Intermediate Hamiltonians for a charge with two screening lengths

In the continuum in three dimensions, H = −½∇² + V(r) in atomic units, with V(r) = −(4e^(−r) + 2e^(−10r))/r. Bound the lowest level E with ℓ = 0, by splitting off a solvable Coulomb Hamiltonian H₀ and projecting the rest on N functions. Errors, in brackets, are relative to the binding energy.

Bounds are rounded outwards (lower ones down, upper ones up), and the Sturmians' κ and Z in the safe direction. Errors come from the printed numbers.

Write H = H₀ + W with W > 0. By Cauchy–Schwarz, W ≥ Σ|i⟩(B⁻¹)ᵢⱼ⟨j| for any N functions, where Bᵢⱼ = ⟨i|1/W|j⟩. Bazley takes H₀'s lowest eigenstates, so the levels are bounded below by those of an N×N matrix, but capped at the first level of H₀ that is left out. Ritz's upper bound uses ⟨i|W|j⟩ in place of B⁻¹. Integrals and eigenvalues are enclosed in interval arithmetic, and errors are measured from the middle of a validated node count's interval. The tables give that matrix's lowest eigenvalue, the cap, and the resulting bounds.

For ℓ = 0, −6.580120 < E < −6.580119, and the next level is between −0.1195 and −0.1194. The base potential −6/r leaves W = 2(3 − 2e^(−r) − e^(−10r))/r. H₀'s levels begin −18, −4.5 and −2, and its first two reduced radial functions are r e^(−6r) and (1 − 3r)r e^(−3r). In the first, ⟨1/W⟩ ≈ 0.0912061, whose inverse 10.9642 replaces ⟨W⟩ = 244980/20449 ≈ 11.9800. For N = 2, with normalized functions, B ≈ [[0.0912061, −0.0174068], [−0.0174068, 0.218419]] and B⁻¹ ≈ [[11.1335, 0.887280], [0.887280, 4.64907]].
N | matrix's lowest | cap | lower | Ritz | lower, next level
1 | −7.036 | −4.5 | −7.04 (7.0%) | −6.01 (8.7%) | −4.50 (3670%)
2 | −6.977 | −2 | −6.98 (6.1%) | −6.33 (3.8%) | −2.00 (1570%)
3 | −6.961 | −9/8 | −6.97 (5.9%) | −6.37 (3.2%) | −1.13 (846%)
4 | −6.954 | −0.72 | −6.96 (5.8%) | −6.39 (2.9%) | −0.720 (503%)
6 | −6.949 | −18/49 | −6.95 (5.6%) | −6.40 (2.7%) | −0.368 (208%)

Bound Coulomb states are not complete, but the Sturmians Sₙ, which are r e^(−κr) times Laguerre polynomials orthonormal in the weight 1/r, are. With a base −Z/r, they make H₀ + ½κ² diagonal, with entries κ(n + 1) − Z for n = 0, 1, …. Projecting W on Sₙ/r then proves E ≥ −½κ² if that diagonal plus B⁻¹ is positive, and no omitted entry is negative. Any Z ≥ 6 keeps W positive, and Z is taken about as large as the omitted entries allow. The Ritz column uses its own κ, at which −½κ² is its result. For N = 1, κ = 3.712 and Z = 7.3 give the entries −3.588 and 0.124, and B⁻¹ ≈ 3.58851 lifts the first to 0.00051. For N = 2, κ = 3.637 and Z = 10.9 give the entries −7.263, −3.626 and 0.011. Then B ≈ [[0.13619775, 0.014858549], [0.014858549, 0.12717233]], and the sum [[0.174062, −0.868931], [−0.868931, 4.33887]] has determinant 0.00019.
N | κ | Z | lower | Sturmian Ritz | time
1 | 3.712 | 7.3 | −6.89 (4.7%) | −5.61 (15%) | 40 ms
2 | 3.637 | 10.9 | −6.614 (0.51%) | −6.41 (2.6%) | 0.1 s
3 | 3.6297 | 14.5 | −6.5874 (0.11%) | −6.534 (0.70%) | 0.2 s
4 | 3.62828 | 18 | −6.5823 (0.033%) | −6.566 (0.21%) | 0.3 s
6 | 3.627766 | 25 | −6.58035 (0.0035%) | −6.5783 (0.028%) | 0.5 s
From below, one Sturmian beats the best result with six bound states.